Lattice gas on a chain with the infinite-range repulsion 81(2/3)ʳ, altered at short range

Each site of an infinite chain holds at most one classical particle, and every pair at distance r costs V(r) = 81(2/3)ʳ, except that V(3) = 16 and V(4) = 24. Bound the least energy per site, E₀, over all configurations of density θ = 3/8, 1/2, 7/11 or 3/4.

Bounds, including those on the terms of a sum, are rounded outwards (lower ones down, upper ones up) after allowing for numerical error, so even a round value can move by one in the last place. Gaps come from the printed bounds.

Number the particles along the chain. The distance from one to its k-th successor is an integer with mean k/θ. If a potential U is convex, Jensen's inequality says that it costs least when that distance takes only the two nearest integers. Summing over k gives Hubbard's lower bound.

Here V = 54, 36, 16, 24, 32/3, 64/9, … is not convex, as its second difference is −2 at r = 2 and −64/3 at r = 4. The greatest convex U below V differs from it in U(2) = 35, U(4) = 352/27 and U(5) = 272/27.

Another bound treats distances below R exactly, by a linear program over the frequencies of R-site windows. The positive tail can be dropped, or kept as a convex potential by extending it linearly inwards. For R = 5 the extension is 224/9, 64/3, 160/9 and 128/9 at r = 1, 2, 3 and 4, which leaves 262/9, 44/3, −16/9 and 88/9 for the windows. Hubbard's bound on the convex part is then added to theirs.

At θ = 3/8, k = 1 to 3 cost at least (U(2) + 2U(3))/3 ≥ 22.3333, (2U(5) + U(6))/3 ≥ 9.0864 and U(8) ≥ 3.1604 per particle. Each further 3 in k adds 8 to the distances, and all those terms add at least 1.6501. The sum, times θ, gives E₀ ≥ 13.586. The most even pattern, 10100100 repeated, has E ≤ 13.860. No period of up to 18 sites does better. So Hubbard's bound leaves a gap of 2.0% of that energy. The table gives the lower bounds from windows, with their gaps.

R | tail dropped | tail kept
5 | 8.500 (39%) | 13.685 (1.3%)
6 | 10.437 (25%) | 13.722 (1.0%)
8 | 12.055 (13%) | 13.859 (0.0072%)
10 | 13.240 (4.5%) | 13.859 (0.0072%)

So 13.859 ≤ E₀ ≤ 13.860, which meet to within rounding.

At θ = 1/2, k = 1 costs at least U(2) = 35 per particle. Each further step in k adds 2 to the distances, and all those terms add at least 25.837. The sum, times θ, gives E₀ ≥ 30.418. The most even pattern, 10 repeated, has E ≤ 36.401. Repeating 11010010 does better, with E ≤ 31.029. So Hubbard's bound leaves a gap of 2.0%.

R | tail dropped | tail kept
5 | 21.750 (30%) | 30.816 (0.69%)
6 | 25.749 (17%) | 30.964 (0.21%)
8 | 28.120 (9.4%) | 30.964 (0.21%)
10 | 29.963 (3.4%) | 30.994 (0.11%)

So 30.994 ≤ E₀ ≤ 31.029.

At θ = 7/11, k = 1 to 7 cost at least (3U(1) + 4U(2))/7 ≥ 43.1428, (6U(3) + U(4))/7 ≥ 15.5767, (2U(4) + 5U(5))/7 ≥ 10.9206, (5U(6) + 2U(7))/7 ≥ 6.4338, (U(7) + 6U(8))/7 ≥ 3.3862, (4U(9) + 3U(10))/7 ≥ 1.8059 and U(11) ≥ 0.9364 per particle. Each further 7 in k adds 11 to the distances, and all those terms add at least 1.0681. The sum, times θ, gives E₀ ≥ 52.990. The most even pattern, 11011011010 repeated, has E ≤ 56.614. No period of up to 18 sites does better. So Hubbard's bound leaves a gap of 6.4%.

R | tail dropped | tail kept
5 | 43.090 (24%) | 56.487 (0.22%)
6 | 47.409 (16%) | 56.514 (0.18%)
8 | 52.464 (7.3%) | 56.613 (0.0018%)
10 | 54.954 (2.9%) | 56.613 (0.0018%)

So 56.613 ≤ E₀ ≤ 56.614, which meet to within rounding.

At θ = 3/4, k = 1 to 3 cost at least (2U(1) + U(2))/3 ≥ 47.66666, (U(2) + 2U(3))/3 ≥ 22.33333 and U(4) ≥ 13.03703 per particle. Each further 3 in k adds 4 to the distances, and all those terms add at least 22.25109. The sum, times θ, gives E₀ ≥ 78.966. The most even pattern, 1110 repeated, has E ≤ 87.985. Repeating 11110110 does better, with E ≤ 85.332. So Hubbard's bound leaves a gap of 7.5%.

R | tail dropped | tail kept
5 | 67.000 (21%) | 85.095 (0.28%)
6 | 72.999 (14%) | 85.243 (0.10%)
8 | 79.592 (6.7%) | 85.317 (0.018%)
10 | 83.016 (2.7%) | 85.317 (0.018%)

So 85.317 ≤ E₀ ≤ 85.332.

The linear programs took 0.8 s.